# Completing a square for each off-diagonal term: 4 electrons in 4 orbitals of Ni(NO)O⁺ with its Ni–N bond stretched to 2.50 Å

Ni(NO)O⁺, linear at the metal, with its Ni–N bond stretched from 1.61 to 2.50 Å. It lies along z. Bond lengths in Å: N–O3 1.17. We keep 4 electrons in 4 localized ROHF/def2-SVP orbitals of the triplet, and freeze the other 46. Filled in the mean field: 1 = πx(N–O3). Half filled: 2 = pz(O4), 3 = πy*(N–O3). Empty: 4 = πx*(N–O3). Only the repulsion integrals that round to at least 10 millihartree in size are kept, and the mean field of the others is included in h.

H = Σ h_pq E_pq + ½ Σ (pq|rs) (E_pq E_rs − δ_qr E_ps), where E_pq = a†_p↑ a_q↑ + a†_p↓ a_q↓. It is defined by these rounded integrals, in units of 5 millihartree, with h_pq = h_qp and (pq|rs) = (qp|rs) = (rs|pq). Any others are zero.
h11 = −417, h22 = −239, h33 = −360, h44 = −349, h14 = 3
(11|11) = 120, (11|22) = 22, (11|33) = 102, (11|44) = 116, (22|22) = 151, (22|33) = 25, (22|44) = 24, (33|33) = 116, (33|44) = 110, (44|44) = 124
(13|13) = 3, (14|14) = 37, (34|34) = 5
(11|14) = −13, (22|14) = 3, (33|14) = 7, (44|14) = 4

Proved bounds are rounded outwards, the gaps between them come from the printed numbers, and a number after “at most” is rounded up. Means, estimates and other approximate numbers below are rounded one at a time, so a list of them can miss its exact total in the last digit, and one that shows as zero may just be small. The bounds and gains that are used to compare choices come from unrounded coefficients, so a proof with rounded ones can differ from them. Choices that are combined are tuned again together, so their gains do not simply add.

The aim is to bound the lowest energy E with three up and one down electron from below, by using the Cauchy–Schwarz inequality to trade every term that moves electrons for terms that only count them.

## A trial state

H is small enough to diagonalize numerically, so we use the ground state and its energy to choose a short trial state, allowing up to nine configurations and 30 determinants in all. For an upper bound, mix these configurations, where |2↑↑0⟩ means a†_1↑ a†_1↓ a†_2↑ a†_3↑ acting on the vacuum, and so on:
φ1 = |2↑↑0⟩
φ2 = |0↑↑2⟩
φ3 = |↑↑↑↓⟩ − |↓↑↑↑⟩
The determinant |2↑↑0⟩ has the energy −2·417 − 239 − 360 + 120 + 2·22 + 2·102 + 25 − 3 = −1043. By the Slater–Condon rules, the lower triangle of ⟨φi|H + 1043|φj⟩ is
φ1: 0
φ2: 37, 158
φ3: 0, 34, 220
Take ψ = 100 φ1 − 23 φ2 + 3 φ3. Then ⟨ψ|H + 1043|ψ⟩ = −89330 and ⟨ψ|ψ⟩ = 10547, so E ≤ −1043 − 89330/10547 ≤ −1051.46.

## The terms to pay for

Write a1 = a_1↑ and b1 = a_1↓, x1 = a1†a1 and y1 = b1†b1 for their occupations, x1′ = 1 − x1, and so on. Let D be the part of H that is diagonal in these occupations. Measured from −1043, D has the values
|2↑↑0⟩ 0, |2↑0↑⟩ 4, |↑↓↑↑⟩ 32, |↑↑↓↑⟩ 40, |↑↑20⟩ 56, |↓↑↑↑⟩ 72, |↑↑↑↓⟩ 74, |↑↑02⟩ 78, |↑20↑⟩ 121, |20↑↑⟩ 121, |↑2↑0⟩ 132, |0↑2↑⟩ 140, |0↑↑2⟩ 158, |↑02↑⟩ 168, |↑0↑2⟩ 201, |02↑↑⟩ 210

The amplitude of a single hop can depend on the other occupations. Wherever the hop can act, we can rewrite it by using x + x′ = 1 and the fixed numbers of electrons: the x′ add up to 1 and the y add up to 1. We choose the form whose pieces will be cheapest, which usually means factors that are rarely 1 in ψ:
a4†a1: 3 − 13 y1 + 3 x2 + 3 y2 + 7 x3 + 7 y3 + 4 y4 becomes 16 y2 + 20 y3 + 17 y4
b4†b1: 3 − 13 x1 + 3 x2 + 3 y2 + 7 x3 + 7 y3 + 4 x4 becomes 17 x1′ + x2′ − 3 x3′

The rest of H is then Σ t (X + X†), with these terms.

| term | X | t | 2t ⟨X⟩ in ψ |
| --- | --- | --- | --- |
| 1 | a1†b3†b1a3 | 3 | 0.00 |
| 2 | a1†b4†b1a4 | 37 | 0.06 |
| 3 | a3†b3†b1a1 | 3 | 0.00 |
| 4 | a3†b4†b3a4 | 5 | 0.00 |
| 5 | a4†b4†b1a1 | 37 | −16.14 |
| 6 | a4†b4†b3a3 | 5 | 0.00 |
| 7 | y2a4†a1 | 16 | 0.00 |
| 8 | y3a4†a1 | 20 | 0.00 |
| 9 | y4a4†a1 | 17 | −0.22 |
| 10 | x1′b4†b1 | 17 | −0.22 |
| 11 | x2′b4†b1 | 1 | 0.00 |
| 12 | x3′b4†b1 | −3 | 0.00 |

## Choosing how to factor each term

If X = ±A†B, and α and β are positive with αβ ≥ t², then
α A†A + β B†B + t (X + X†) = (αA ± tB)†(αA ± tB)/α + (β − t²/α) B†B ≥ 0.
So the term can be traded for −α A†A − β B†B, which is diagonal. In a state where these two have the means p and q, the best ratio is α/β = q/p, and the trade costs 2|t| √(pq). We want the factoring with the smallest pq, among those with at most two fermion operators in each factor. To estimate p and q, use ψ, adding 0.001 to the probability of every determinant, without normalizing again, so that none is free.

Term 2, a1†b4†b1a4:
(b4a1)†(b1a4): ⟨x1y4⟩ ≈ 0.0039 and ⟨x4y1⟩ ≈ 0.0039, which costs about 0.29
−(b1†a1)†(b4†a4): ⟨x1y1′⟩ ≈ 0.0099 and ⟨x4y4′⟩ ≈ 0.0099, which costs about 0.73
(a4†a1)†(b4†b1): ⟨x1x4′⟩ ≈ 0.953 and ⟨y1y4′⟩ ≈ 0.953, which costs about 70.52
(b1†b4)†(a1†a4): ⟨y1′y4⟩ ≈ 0.055 and ⟨x1′x4⟩ ≈ 0.055, which costs about 4.07
−(a4†b4)†(a1†b1): ⟨x4′y4⟩ ≈ 0.0019 and ⟨x1′y1⟩ ≈ 0.0019, which costs about 0.14
(a4†b1†)†(a1†b4†): ⟨x4′y1′⟩ ≈ 0.0039 and ⟨x1′y4′⟩ ≈ 0.0039, which costs about 0.29
Take −(a4†b4)†(a1†b1).

Term 5, a4†b4†b1a1:
(b4a4)†(b1a1): ⟨x4y4⟩ ≈ 0.05316 and ⟨x1y1⟩ ≈ 0.95114, which costs about 16.64
−(b1†a4)†(b4†a1): ⟨x4y1′⟩ ≈ 0.0592 and ⟨x1y4′⟩ ≈ 0.9571, which costs about 17.61
(a1†a4)†(b4†b1): ⟨x1′x4⟩ ≈ 0.055 and ⟨y1y4′⟩ ≈ 0.953, which costs about 16.94
(b1†b4)†(a4†a1): ⟨y1′y4⟩ ≈ 0.055 and ⟨x1x4′⟩ ≈ 0.953, which costs about 16.94
−(a1†b4)†(a4†b1): ⟨x1′y4⟩ ≈ 0.0512 and ⟨x4′y1⟩ ≈ 0.9491, which costs about 16.31
(a1†b1†)†(a4†b4†): ⟨x1′y1′⟩ ≈ 0.05316 and ⟨x4′y4′⟩ ≈ 0.95114, which costs about 16.64
Take −(a1†b4)†(a4†b1).

Term 8, y3a4†a1:
(b3a4)†(b3a1): ⟨x4y3⟩ ≈ 0.003 and ⟨x1y3⟩ ≈ 0.003, which costs about 0.12
−(a1†b3)†(a4†b3): ⟨x1′y3⟩ ≈ 0.001 and ⟨x4′y3⟩ ≈ 0.001, which costs about 0.04
(y3)†(a4†a1): ⟨y3⟩ ≈ 0.004 and ⟨x1x4′⟩ ≈ 0.953, which costs about 2.47
(a1†a4)†(y3): ⟨x1′x4⟩ ≈ 0.055 and ⟨y3⟩ ≈ 0.004, which costs about 0.59
Take −(a1†b3)†(a4†b3).

Term 9, y4a4†a1:
(b4a4)†(b4a1): ⟨x4y4⟩ ≈ 0.0532 and ⟨x1y4⟩ ≈ 0.0039, which costs about 0.49
−(a1†b4)†(a4†b4): ⟨x1′y4⟩ ≈ 0.05116 and ⟨x4′y4⟩ ≈ 0.00185, which costs about 0.33
(y4)†(a4†a1): ⟨y4⟩ ≈ 0.055 and ⟨x1x4′⟩ ≈ 0.953, which costs about 7.78
(a1†a4)†(y4): ⟨x1′x4⟩ ≈ 0.055 and ⟨y4⟩ ≈ 0.055, which costs about 1.87
Take −(a1†b4)†(a4†b4).

## Balancing the squares

Factor the other terms by the same rule. The bound will be the lowest value of what is left of D, so no determinant may be lowered too far. Each proof is tuned with a small margin for rounding and a slight preference for small α and β, which can lower its bound a little. With the ratios that suit ψ, |↓↑↑↑⟩ would be left at about −56.5. Shifting the ratios numerically, to make the lowest value as high as possible, gives these.

| term | t | X | α A†A | β B†B | slack in ψ |
| --- | --- | --- | --- | --- | --- |
| 1 | 3 | −(a3†b3)†(a1†b1) | 18 x3′y3 | 0.5 x1′y1 | 0.00 |
| 2 | 37 | −(a4†b4)†(a1†b1) | 37.5 x4′y4 | 36.51 x1′y1 | 0.13 |
| 3 | 3 | −(a1†b3)†(a3†b1) | 3 x1′y3 | 3 x3′y1 | 0.00 |
| 4 | 5 | −(a4†b4)†(a3†b3) | 0.84 x4′y4 | 30 x3′y3 | 0.00 |
| 5 | 37 | −(a1†b4)†(a4†b1) | 153 x1′y4 | 8.95 x4′y1 | 0.02 |
| 6 | 5 | −(a3†b4)†(a4†b3) | 5 x3′y4 | 5 x4′y3 | 0.00 |
| 7 | 16 | −(a1†b2)†(a4†b2) | 16 x1′y2 | 16 x4′y2 | 0.00 |
| 8 | 20 | −(a1†b3)†(a4†b3) | 20 x1′y3 | 20 x4′y3 | 0.00 |
| 9 | 17 | −(a1†b4)†(a4†b4) | 6.53 x1′y4 | 44.3 x4′y4 | 0.14 |
| 10 | 17 | (a1†b4)†(a1†b1) | 6.62 x1′y4 | 43.7 x1′y1 | 0.15 |
| 11 | 1 | (a2†b4)†(a2†b1) | x2′y4 | x2′y1 | 0.00 |
| 12 | −3 | (a3†b4)†(a3†b1) | 3 x3′y4 | 3 x3′y1 | 0.00 |

What is left of D is
|2↑↑0⟩ −8.95, |2↑0↑⟩ −2, |↑↓↑↑⟩ 32, |↑↑↓↑⟩ −8, |↑↑20⟩ 31, |↓↑↑↑⟩ −8.71, |↑↑↑↓⟩ −8.64, |↑↑02⟩ 70, |↑20↑⟩ 121, |20↑↑⟩ 120, |↑2↑0⟩ 116, |0↑2↑⟩ 117, |0↑↑2⟩ −8.15, |↑02↑⟩ 168, |↑0↑2⟩ 200, |02↑↑⟩ 194
Its lowest value gives E ≥ −1043 − 8.95 = −1051.95. That is at most 0.49 below the upper bound. The slacks in the table account for 0.44, and determinants that are left above the lowest for 0.04. Rounding accounts for the remaining 0.01.

## Looking for better squares

No ratios can do much better with these squares, because they can't rule out a mixture of determinants with about these probabilities, in which the terms lower the energy by as much as the squares allow:
|2↑↑0⟩ 0.930, |↑↑↓↑⟩ 0.00021, |↓↑↑↑⟩ 0.0081, |↑↑↑↓⟩ 0.0078, |0↑↑2⟩ 0.054
These are rounded, and any under 0.000001 are left out, so they may not add up to exactly 1.

A new square can help only if it rules that mixture out.
- Another factoring can help only if its pq is smaller for the mixture.
- Putting 1 = a†a + aa† between A† and B, for any spin orbital, gives factors with one more fermion operator, which lower fewer determinants.
- A square of two products lets its term lower the energy, whatever its sign in ψ. If the term doesn't really lower the energy, add a third product that cancels the other two on ψ. Its cross terms change other terms' coefficients.

For each term, we scan all the other factorings, and all the ways to insert 1 just once in its present factoring, to find which cost least for the mixture. We also scan the terms' factors for a third product that cancels well. The candidates are the most promising few of each kind, judged by their costs and by the terms' signs in ψ.

With the best unrounded ratios, the squares so far give about −1051.90. Here are the candidates that the scan picks, with costs from the unrounded probabilities, and each with the rise from that when all the ratios are balanced again (computed, not proved).
1. Square a3†b3 − a1†b1 − a4†b4 for term 1. That term's full cost for the mixture is 0.01, and it contributes 0.00 in ψ. Rise: 0.00.
2. Factor some of term 2 as (b4a1)†(b1a4). Its cost for the mixture goes from 0.59 to 0.59. Rise: 0.00.
3. Square a4†b4 − a1†b1 − 0.26 a1†b4 for term 2. That term's full cost for the mixture is 0.59, and it contributes 0.06 in ψ. Rise: 0.42.
4. Factor some of term 3 as (a1†b1†)†(a3†b3†). Its cost for the mixture goes from 0.00 to 0.00. Rise: 0.00.
5. Square a4†b4 − a3†b3 + a1†b1 for term 4. That term's full cost for the mixture is 0.01, and it contributes 0.00 in ψ. Rise: 0.00.
We add them in turn, largest rise first, and keep up to four that each gain more than 0.03 plus 6% of the gap to the upper bound, both alone and on top of those already kept. If together they close less than 15% of that gap, we keep none.
Take candidate 3, for a bound of about −1051.48.

We scan again, and try four candidates, but none raises the bound by as much as 0.01 (computed, not proved).

## The improved proof

With |A|² = A†A, subtract
37|a4†b4 − a1†b1 − 0.26 a1†b4|², which takes 37 x4′y4 + 37 x1′y1 + 2.5012 x1′y4 from D
That leaves t = 0 for term 2, t = 7.38 for term 9 and t = 7.38 for term 10.

| term | t | X | α A†A | β B†B | slack in ψ |
| --- | --- | --- | --- | --- | --- |
| 1 | 3 | −(a3†b3)†(a1†b1) | 11 x3′y3 | 0.82 x1′y1 | 0.00 |
| 3 | 3 | −(a1†b3)†(a3†b1) | 3 x1′y3 | 3 x3′y1 | 0.00 |
| 4 | 5 | −(a4†b4)†(a3†b3) | 1.39 x4′y4 | 18 x3′y3 | 0.00 |
| 5 | 37 | −(a1†b4)†(a4†b1) | 161 x1′y4 | 8.51 x4′y1 | 0.01 |
| 6 | 5 | −(a3†b4)†(a4†b3) | 5 x3′y4 | 5 x4′y3 | 0.00 |
| 7 | 16 | −(a1†b2)†(a4†b2) | 16 x1′y2 | 16 x4′y2 | 0.00 |
| 8 | 20 | −(a1†b3)†(a4†b3) | 20 x1′y3 | 20 x4′y3 | 0.00 |
| 9 | 7.38 | −(a1†b4)†(a4†b4) | 1.27 x1′y4 | 43 x4′y4 | 0.00 |
| 10 | 7.38 | (a1†b4)†(a1†b1) | 1.3 x1′y4 | 42 x1′y1 | 0.00 |
| 11 | 1 | (a2†b4)†(a2†b1) | x2′y4 | x2′y1 | 0.00 |
| 12 | −3 | (a3†b4)†(a3†b1) | 3 x3′y4 | 3 x3′y1 | 0.00 |

What is left of D is
|2↑↑0⟩ −8.51, |2↑0↑⟩ −2, |↑↓↑↑⟩ 32, |↑↑↓↑⟩ 11, |↑↑20⟩ 31, |↓↑↑↑⟩ −7.82, |↑↑↑↓⟩ −7.39, |↑↑02⟩ 70, |↑20↑⟩ 121, |20↑↑⟩ 120, |↑2↑0⟩ 116, |0↑2↑⟩ 117, |0↑↑2⟩ −8.0712, |↑02↑⟩ 168, |↑0↑2⟩ 200, |02↑↑⟩ 194
Its lowest value gives E ≥ −1043 − 8.51 = −1051.51. That is at most 0.05 below the upper bound. The slacks in the table account for 0.01, the squares of three products for 0.00, and determinants that are left above the lowest for 0.02. Rounding accounts for the remaining 0.02.

## Result

So −1051.51 ≤ E ≤ −1051.46 is proved for this Hamiltonian. The window is 0.05 wide (about 0.25 millihartree), against the 8.46 by which the upper bound lies below the lowest determinant. Diagonalizing in floating point gives E ≈ −1051.47, which isn't part of the proof.

# The same method for 2 electrons in 3 orbitals of Ti(CH₃)(OH)₂⁺ with its Ti–O8 bond stretched to 2.80 Å

Ti(CH₃)(OH)₂⁺, trigonal planar at the metal, with its Ti–O8 bond stretched from 1.79 to 2.80 Å. We keep 2 electrons in 3 localized RHF/def2-SVP orbitals, and freeze the other 46. Filled in the mean field: 1 = σ(Ti–O8). Empty: 2 = sd(Ti), 3 = σ*(Ti–O8).

H = Σ h_pq E_pq + ½ Σ (pq|rs) (E_pq E_rs − δ_qr E_ps), where E_pq = a†_p↑ a_q↑ + a†_p↓ a_q↓. It is defined by these rounded integrals, in units of 10 millihartree, with h_pq = h_qp and (pq|rs) = (qp|rs) = (rs|pq). Any others are zero.
h11 = −113, h22 = −71, h33 = −71, h12 = 2, h13 = 13, h23 = 4
(11|11) = 55, (11|22) = 24, (11|33) = 35, (22|22) = 47, (22|33) = 34, (33|33) = 34
(12|12) = 1, (13|13) = 11, (23|23) = 4
(11|12) = −2, (11|13) = −13, (11|23) = −1, (22|12) = −2, (22|13) = 8, (22|23) = −9, (33|12) = −2, (33|23) = −6
(12|23) = 1, (13|23) = −3

The aim is to bound the lowest energy E with one up and one down electron from below, by using the Cauchy–Schwarz inequality to trade every term that moves electrons for terms that only count them.

## A trial state

H is small enough to diagonalize numerically, so we use the ground state and its energy to choose a short trial state, allowing up to nine configurations and 30 determinants in all. For an upper bound, mix these configurations, where |↑0↓⟩ means a†_1↑ a†_3↓ acting on the vacuum, and so on:
φ1 = |200⟩
φ2 = |002⟩
φ3 = |↑0↓⟩ − |↓0↑⟩
φ4 = |↑↓0⟩ − |↓↑0⟩
φ5 = |0↑↓⟩ − |0↓↑⟩
The determinant |200⟩ has the energy −2·113 + 55 = −171. By the Slater–Condon rules, the lower triangle of ⟨φi|H + 171|φj⟩ is
φ1: 0
φ2: 11, 63
φ3: 0, 26, 66
φ4: 0, −6, 6, 24
φ5: 0, −4, −6, 44, 134
Take ψ = 50 φ1 − 11 φ2 + 5 φ3 − 6 φ4 + 2 φ5. Then ⟨ψ|H + 171|ψ⟩ = −6439 and ⟨ψ|ψ⟩ = 2751, so E ≤ −171 − 6439/2751 ≤ −173.34.

## The terms to pay for

The ground state can be taken even or odd under reversing all spins. Then a term and its mirror image have the same mean, so we add their coefficients, and we average over each determinant and its mirror image. Measured from −171, D has the values
|200⟩ 0, |↑↓0⟩ 11, |↑0↓⟩ 22, |0↑↓⟩ 63, |002⟩ 63, |020⟩ 76

The amplitude of a single hop can depend on the other occupations. Wherever the hop can act, we can rewrite it by using x + x′ = 1 and the fixed numbers of electrons: the x add up to 1 and the y add up to 1. We choose the form whose pieces will be cheapest, which usually means factors that are rarely 1 in ψ:
a2†a1: 4 − 4 y1 − 4 y2 + 2 x3 − 4 y3 becomes 0
a3†a1: 26 − 26 y1 + 14 x2 + 16 y2 becomes 42 y2 + 26 y3
a3†a2: 8 − 2 x1 − 2 y1 − 18 y2 − 12 y3 becomes 6 y1 − 10 y2 − 4 y3

The rest of H is then Σ t (X + X†), with these terms.

| term | X | t | 2t ⟨X⟩ in ψ |
| --- | --- | --- | --- |
| 1 | a1†b2†b1a2 | 1 | 0.03 |
| 2 | a1†b3†b2a2 | 2 | 0.00 |
| 3 | a1†b3†b1a3 | 11 | 0.20 |
| 4 | a2†b2†b1a1 | 1 | 0.00 |
| 5 | a2†b3†b2a1 | 2 | −0.02 |
| 6 | a2†b3†b1a3 | −6 | −0.04 |
| 7 | a2†b3†b2a3 | 4 | 0.01 |
| 8 | a3†b3†b1a1 | 11 | −4.40 |
| 9 | a3†b3†b1a2 | −6 | −0.29 |
| 10 | a3†b3†b2a2 | 4 | 0.00 |
| 11 | y2a3†a1 | 42 | −0.37 |
| 12 | y3a3†a1 | 26 | −1.04 |
| 13 | y1a3†a2 | 6 | −0.13 |
| 14 | y2a3†a2 | −10 | 0.00 |
| 15 | y3a3†a2 | −4 | 0.06 |

## Choosing how to factor each term

Term 8, a3†b3†b1a1:
(b3a3)†(b1a1): ⟨x3y3⟩ ≈ 0.045 and ⟨x1y1⟩ ≈ 0.910, which costs about 4.45
−(b1†a3)†(b3†a1): ⟨x3y1′⟩ ≈ 0.04744 and ⟨x1y3′⟩ ≈ 0.92385, which costs about 4.61
(a1†a3)†(b3†b1): ⟨x1′x3⟩ ≈ 0.0575 and ⟨y1y3′⟩ ≈ 0.9339, which costs about 5.10
(b1†b3)†(a3†a1): ⟨y1′y3⟩ ≈ 0.0575 and ⟨x1x3′⟩ ≈ 0.9339, which costs about 5.10
−(a1†b3)†(a3†b1): ⟨x1′y3⟩ ≈ 0.04744 and ⟨x3′y1⟩ ≈ 0.92385, which costs about 4.61
(a1†b1†)†(a3†b3†): ⟨x1′y1′⟩ ≈ 0.051 and ⟨x3′y3′⟩ ≈ 0.939, which costs about 4.81
Take (b3a3)†(b1a1).

Term 9, a3†b3†b1a2:
(b3a3)†(b1a2): ⟨x3y3⟩ ≈ 0.045 and ⟨x2y1⟩ ≈ 0.014, which costs about 0.30
−(b1†a3)†(b3†a2): ⟨x3y1′⟩ ≈ 0.047 and ⟨x2y3′⟩ ≈ 0.015, which costs about 0.32
(a2†a3)†(b3†b1): ⟨x2′x3⟩ ≈ 0.0575 and ⟨y1y3′⟩ ≈ 0.9339, which costs about 2.78
(b1†b3)†(a3†a2): ⟨y1′y3⟩ ≈ 0.0575 and ⟨x2x3′⟩ ≈ 0.0175, which costs about 0.38
−(a2†b3)†(a3†b1): ⟨x2′y3⟩ ≈ 0.055 and ⟨x3′y1⟩ ≈ 0.924, which costs about 2.71
(a2†b1†)†(a3†b3†): ⟨x2′y1′⟩ ≈ 0.0716 and ⟨x3′y3′⟩ ≈ 0.9389, which costs about 3.11
Take (b3a3)†(b1a2).

Term 11, y2a3†a1:
(b2a3)†(b2a1): ⟨x3y2⟩ ≈ 0.00245 and ⟨x1y2⟩ ≈ 0.01409, which costs about 0.49
−(a1†b2)†(a3†b2): ⟨x1′y2⟩ ≈ 0.0035 and ⟨x3′y2⟩ ≈ 0.0151, which costs about 0.61
(y2)†(a3†a1): ⟨y2⟩ ≈ 0.01754 and ⟨x1x3′⟩ ≈ 0.93393, which costs about 10.75
(a1†a3)†(y2): ⟨x1′x3⟩ ≈ 0.05753 and ⟨y2⟩ ≈ 0.01754, which costs about 2.67
Take (b2a3)†(b2a1).

Term 12, y3a3†a1:
(b3a3)†(b3a1): ⟨x3y3⟩ ≈ 0.0450 and ⟨x1y3⟩ ≈ 0.0101, which costs about 1.11
−(a1†b3)†(a3†b3): ⟨x1′y3⟩ ≈ 0.0474 and ⟨x3′y3⟩ ≈ 0.0125, which costs about 1.27
(y3)†(a3†a1): ⟨y3⟩ ≈ 0.0575 and ⟨x1x3′⟩ ≈ 0.9339, which costs about 12.05
(a1†a3)†(y3): ⟨x1′x3⟩ ≈ 0.0575 and ⟨y3⟩ ≈ 0.0575, which costs about 2.99
Take (b3a3)†(b3a1).

## Balancing the squares

Factor the other terms by the same rule. With the ratios that suit ψ, |↑0↓⟩ would be left at about −21.8. Shifting the ratios numerically, to make the lowest value as high as possible, gives these.

| term | t | X | α A†A | β B†B | slack in ψ |
| --- | --- | --- | --- | --- | --- |
| 1 | 1 | (b2a1)†(b1a2) | x1y2 | x2y1 | 0.05 |
| 2 | 2 | (b3a1)†(b2a2) | 0.31 x1y3 | 13 x2y2 | 0.00 |
| 3 | 11 | (b3a1)†(b1a3) | 11 x1y3 | 11 x3y1 | 0.40 |
| 4 | 1 | (b2a2)†(b1a1) | 13 x2y2 | 0.08 x1y1 | 0.07 |
| 5 | 2 | (b3a2)†(b2a1) | 4.67 x2y3 | 0.86 x1y2 | 0.00 |
| 6 | −6 | (b3a2)†(b1a3) | 13.3 x2y3 | 2.71 x3y1 | 0.00 |
| 7 | 4 | (b3a2)†(b2a3) | 4 x2y3 | 4 x3y2 | 0.02 |
| 8 | 11 | (b3a3)†(b1a1) | 26.2 x3y3 | 4.62 x1y1 | 0.95 |
| 9 | −6 | (b3a3)†(b1a2) | 7.51 x3y3 | 4.8 x2y1 | 0.11 |
| 10 | 4 | (b3a3)†(b2a2) | 0.73 x3y3 | 22 x2y2 | 0.03 |
| 11 | 42 | (b2a3)†(b2a1) | 98.2 x3y2 | 17.97 x1y2 | 0.01 |
| 12 | 26 | (b3a3)†(b3a1) | 30.8 x3y3 | 21.95 x1y3 | 0.51 |
| 13 | 6 | (b1a3)†(b1a2) | 6.32 x3y1 | 5.7 x2y1 | 0.00 |
| 14 | −10 | (b2a3)†(b2a2) | 3.28 x3y2 | 30.5 x2y2 | 0.00 |
| 15 | −4 | (b3a3)†(b3a2) | 2.15 x3y3 | 7.47 x2y3 | 0.17 |

What is left of D is
|200⟩ −4.7, |↑↓0⟩ −4.665, |↑0↓⟩ −4.645, |0↑↓⟩ −4.46, |002⟩ −4.39, |020⟩ −2.5
Its lowest value gives E ≥ −171 − 4.7 = −175.7. That is at most 2.36 below the upper bound. The slacks in the table account for 2.32, and determinants that are left above the lowest for 0.02. Rounding accounts for the remaining 0.02.

## Looking for better squares

No ratios can do much better with these squares, because they can't rule out a mixture of determinants with about these probabilities, each including its mirror image, in which the terms lower the energy by as much as the squares allow:
|200⟩ 0.436, |↑↓0⟩ 0.234, |↑0↓⟩ 0.210, |0↑↓⟩ 0.043, |002⟩ 0.075, |020⟩ 0.0023
These are rounded, and any under 0.000001 are left out, so they may not add up to exactly 1.

With the best unrounded ratios, the squares so far give about −175.64. Here are the candidates that the scan picks, with costs from the unrounded probabilities, and each with the rise from that when all the ratios are balanced again (computed, not proved).
1. Factor some of term 1 as (b1†b2)†(a1†a2). Its cost for the mixture goes from 0.23 to 0.28. Rise: 0.00.
2. Square b3a1 + b1a3 + 0.91 b3a3 for term 3. That term's full cost for the mixture is 2.31, and it contributes 0.20 in ψ. Rise: 1.74.
3. Factor some of term 6 as −(b1†a2)†(b3†a3). Its cost for the mixture goes from 0.57 to 0.66. Rise: 0.00.
4. Square b2a3 + b2a1 − 0.67 b1a2 for term 11. That term's full cost for the mixture is 4.19, and it contributes −0.37 in ψ. Rise: 0.00.
5. Square b3a3 + b3a1 + 1.2 b1a3 for term 12. That term's full cost for the mixture is 4.62, and it contributes −1.04 in ψ. Rise: 1.74.
Take candidate 2, for a bound of about −173.90.

We scan again, and try five candidates, but none raises the bound by as much as 0.01 (computed, not proved).

## The improved proof

With |A|² = A†A, subtract
11|b3a1 + b1a3 + 0.91 b3a3|², which takes 11 x1y3 + 11 x3y1 + 9.1091 x3y3 from D
That leaves t = 0 for term 3 and t = 5.98 for term 12.

| term | t | X | α A†A | β B†B | slack in ψ |
| --- | --- | --- | --- | --- | --- |
| 1 | 1 | (b2a1)†(b1a2) | x1y2 | x2y1 | 0.05 |
| 2 | 2 | (b3a1)†(b2a2) | 0.59 x1y3 | 6.8 x2y2 | 0.01 |
| 4 | 1 | (b2a2)†(b1a1) | 20 x2y2 | 0.05 x1y1 | 0.05 |
| 5 | 2 | (b3a2)†(b2a1) | 4.8 x2y3 | 0.84 x1y2 | 0.00 |
| 6 | −6 | (b3a2)†(b1a3) | 6.94 x2y3 | 5.19 x3y1 | 0.01 |
| 7 | 4 | (b3a2)†(b2a3) | 4 x2y3 | 4 x3y2 | 0.02 |
| 8 | 11 | (b3a3)†(b1a1) | 42 x3y3 | 2.89 x1y1 | 0.08 |
| 9 | −6 | (b3a3)†(b1a2) | 7.84 x3y3 | 4.6 x2y1 | 0.12 |
| 10 | 4 | (b3a3)†(b2a2) | 0.77 x3y3 | 21 x2y2 | 0.03 |
| 11 | 42 | (b2a3)†(b2a1) | 100 x3y2 | 17.64 x1y2 | 0.01 |
| 12 | 5.98 | (b3a3)†(b3a1) | 3.77 x3y3 | 9.49 x1y3 | 0.01 |
| 13 | 6 | (b1a3)†(b1a2) | 12.4 x3y1 | 2.91 x2y1 | 0.02 |
| 14 | −10 | (b2a3)†(b2a2) | 3.41 x3y2 | 29.4 x2y2 | 0.00 |
| 15 | −4 | (b3a3)†(b3a2) | 2.18 x3y3 | 7.35 x2y3 | 0.17 |

What is left of D is
|200⟩ −2.94, |↑↓0⟩ −2.995, |↑0↓⟩ −2.835, |0↑↓⟩ −2.25, |002⟩ −2.6691, |020⟩ −1.2
Its lowest value gives E ≥ −171 − 2.995 = −173.995. That is at most 0.66 below the upper bound. The slacks in the table account for 0.58, the squares of three products for 0.00, and determinants that are left above the lowest for 0.07. Rounding accounts for the remaining 0.01.

## Result

So, rounding outwards, −174.00 ≤ E ≤ −173.34 is proved for this Hamiltonian. The window is 0.66 wide (about 6.6 millihartree), against the 2.34 by which the upper bound lies below the lowest determinant. Diagonalizing in floating point gives E ≈ −173.35, which isn't part of the proof.